Electrons at fillings 1/7, 1/4 and 2/5 of bilayer graphene's N = 2 Landau level, with bare Coulomb repulsion

Spin-polarized electrons on the infinite plane are confined to bilayer graphene's N = 2 Landau level, with ν particles per flux quantum. Lengths are in magnetic lengths ℓ, and energies in e²/ℓ. The pair potential is v(r) = 1/r, with transform v̂(k) = 2π/k. The level's form factor is F = 1 − (1/2)x + (1/16)x², with x = k². We bound ε, the least interaction energy per particle less the uniform mean field, in this projected model.

Bounds are rounded outwards: lower ones and their terms down, and upper ones (the trial states' energies) up. Gaps and percentages come from the printed numbers.

The guiding centres Rⱼ have a structure factor s = ⟨|Σⱼ exp(ik·Rⱼ)|²⟩/N ≥ 0, averaged over angles and without the mean density's peak. Write x = k² and [f] = ∫s f exp(−x/2) dx. A particle has on average aₘ = 2ν − 2(−1)ᵐ + [Lₘ] ≥ 0 partners of relative angular momentum m, with Laguerre's Lₘ(x). The statistics make aₘ = 0 for even m. With U = (1 − (1/2)x + (1/16)x²)²/(2√x), ε = ε₀ + [U]/2, where ε₀ = −½∫U exp(−x/2) dx = −0.37453, rounded down. Since s ≥ 0, any W ≤ U has [W] ≤ [U]. A certificate is a W whose moment the constraints bound from below. Interval arithmetic proves each inequality for all x > 0.

Those are the pair constraints. For three-fermion operators O, ⟨O†O + OO†⟩ ≥ 0 gives matrix conditions on the same unknowns. T2 is for a pair with odd m and a hole with angular momentum j about it, up to some m + j. Its diagonal is aₘ/4 + [ψ] ≥ 1, where ψ = 2(i!/(i + l)!) xˡ Lᵢ⁽ˡ⁾(x)² exp(−x/2), i = min(m, j) and l = |m − j|. T1 is for three particles, up to some total angular momentum, and starts with 3a₁ + a₃ ≥ 16 − 16/(3ν).

ν = 1/7.
W = 0.239L₀ + 0.146L₁ + 0.089L₂ + 0.033L₃ + 0.027L₄ + 0.007L₅ = 0.541 − 0.566x + 0.42x²/2 − 0.211x³/6 + 0.062x⁴/24 − 0.007x⁵/120 ≤ U

x | 0.5 | 1.3 | 2 | 5.1 | 7 | 13.1
U | 0.4145 | 0.0910 | 0.0221 | 0.0013 | 0.0598 | 3.700
W | 0.3063 | 0.0900 | 0.0071 | −0.0020 | 0.0290 | 3.681

So [W] = 0.338 − 1.082ν + 0.146a₁ + 0.033a₃ + 0.007a₅, and ε ≥ −0.37453 + 0.09171 = −0.28282.

ν = 1/4.
W = 0.164L₀ + 0.091L₁ + 0.055L₂ + 0.012L₃ + 0.017L₄ + 0.003L₅ = 0.342 − 0.32x + 0.223x²/2 − 0.11x³/6 + 0.032x⁴/24 − 0.003x⁵/120 ≤ U

x | 0.5 | 1 | 1.9 | 4 | 6.6 | 10 | 15.5
U | 0.4145 | 0.1582 | 0.0276 | 0 | 0.0347 | 0.8005 | 8.677
W | 0.2077 | 0.1165 | 0.0275 | −0.0116 | 0.0331 | 0.7920 | 8.492

So [W] = 0.26 − 0.684ν + 0.091a₁ + 0.012a₃ + 0.003a₅, and ε ≥ −0.37453 + 0.04450 = −0.33003.

ν = 2/5.
W = 0.0808L₀ + 0.0415L₁ + 0.0287L₂ + 0.0118L₄ + 0.001L₅ = 0.1638 − 0.1511x + 0.1095x²/2 − 0.0572x³/6 + 0.0168x⁴/24 − 0.001x⁵/120 ≤ U

x | 0.5 | 1 | 2 | 2.7 | 4 | 6.8 | 10 | 15
U | 0.4145 | 0.1582 | 0.0221 | 0.0034 | 0 | 0.0460 | 0.8005 | 7.383
W | 0.1008 | 0.0586 | 0.0153 | 0.0033 | −0.0041 | 0.0459 | 0.7611 | 7.150

So [W] = 0.1576 − 0.3276ν + 0.0415a₁ + 0.001a₅, and ε ≥ −0.37453 + 0.01328 = −0.36125.

Upper bounds come from Hartree–Fock states. Uniform occupation gives νε₀, and each density wave adds its direct energy less its exchange. Each crystal starts as named and is iterated towards self-consistency, which changes its pattern where marked. One crystal that converged poorly, and one with nearly the same aₘ as another, are left out.

State | ν = 1/7 | ν = 1/4 | ν = 2/5
uniform occupation | −0.0535 | −0.0936 | −0.1498
stripes | −0.2193 (period 5.9) | −0.2646 (period 4.9) | −0.2987 (period 4.4)
triangular Wigner crystal | −0.2605 | −0.3011 | −0.3182
triangular crystal of 2-particle bubbles | −0.1535 | −0.2444 | −0.3021
triangular crystal of 3-particle bubbles | – | −0.1802 | −0.2746
triangular crystal of 4-particle bubbles | – | −0.2796 (relaxed to another pattern) | –

Optimized lower bounds follow, first from the pair constraints up to a given m, and last with one group of them left out.

Constraints | ν = 1/7 | ν = 1/4 | ν = 2/5 | Time
s ≥ 0 alone | −0.3746 | −0.3746 | −0.3746 | –
m ≤ 1 | −0.3661 | −0.3717 | −0.3744 | 0.04 s
m ≤ 3 | −0.3226 | −0.3480 | −0.3701 | 0.07 s
m ≤ 5 | −0.2815 | −0.3294 | −0.3611 | 0.06 s
m ≤ 7 | −0.2738 | −0.3294 | −0.3603 | 0.06 s
m ≤ 11 | −0.2712 | −0.3287 | −0.3602 | 0.1 s
m ≤ 15 | −0.2712 | −0.3280 | −0.3600 | 0.1 s
m ≤ 19 | −0.2711 | −0.3279 | −0.3600 | 0.1 s
pairs and T1 to 15 | −0.2711 | −0.3279 | −0.3595 | 0.2 s
pairs and T2 to 4 | −0.2711 | −0.3279 | −0.3600 | 0.2 s
pairs and T2 to 10 | −0.2711 | −0.3261 | −0.3529 | 0.3 s
pairs and T1 to 15 and T2 to 16 | −0.2709 | −0.3209 | −0.3510 | 1.5 s
m ≤ 19 without the statistics' zeros | −0.2712 | −0.3287 | −0.3606 | –
m ≤ 19 without aₘ ≥ 0 | −0.3706 | −0.3711 | −0.3718 | –

With gaps relative to the best trial state's gain over uniform occupation:
At ν = 1/7, −0.2709 ≤ ε ≤ −0.2605 (5.0%); T1 and T2 close 1.9% of the gap that pairs leave.
At ν = 1/4, −0.3209 ≤ ε ≤ −0.3011 (9.5%); T1 and T2 close 26% of the gap that pairs leave.
At ν = 2/5, −0.3510 ≤ ε ≤ −0.3182 (19%); T1 and T2 close 22% of the gap that pairs leave.

The first amplitudes at the relaxations' optima are uncertified, and 0 means under 0.0005.

m | 1 | 3 | 5 | 7
pseudopotential Vₘ | 0.471 | 0.303 | 0.235 | 0.194
ν = 1/7: aₘ with pair constraints | 0 | 0 | 0 | 0
with T1 and T2 | 0 | 0 | 0 | 0
in the best trial state | 0 | 0.01 | 0.10 | 0.39
ν = 1/4: aₘ with pair constraints | 0 | 0 | 0.60 | 5.27
with T1 and T2 | 0 | 0.16 | 1.89 | 0.78
in the best trial state | 0.06 | 0.54 | 1.42 | 1.78
ν = 2/5: aₘ with pair constraints | 0 | 2.82 | 0.93 | 4.26
with T1 and T2 | 0.06 | 3.00 | 1.67 | 0.73
in the best trial state | 0.58 | 2.01 | 2.12 | 1.28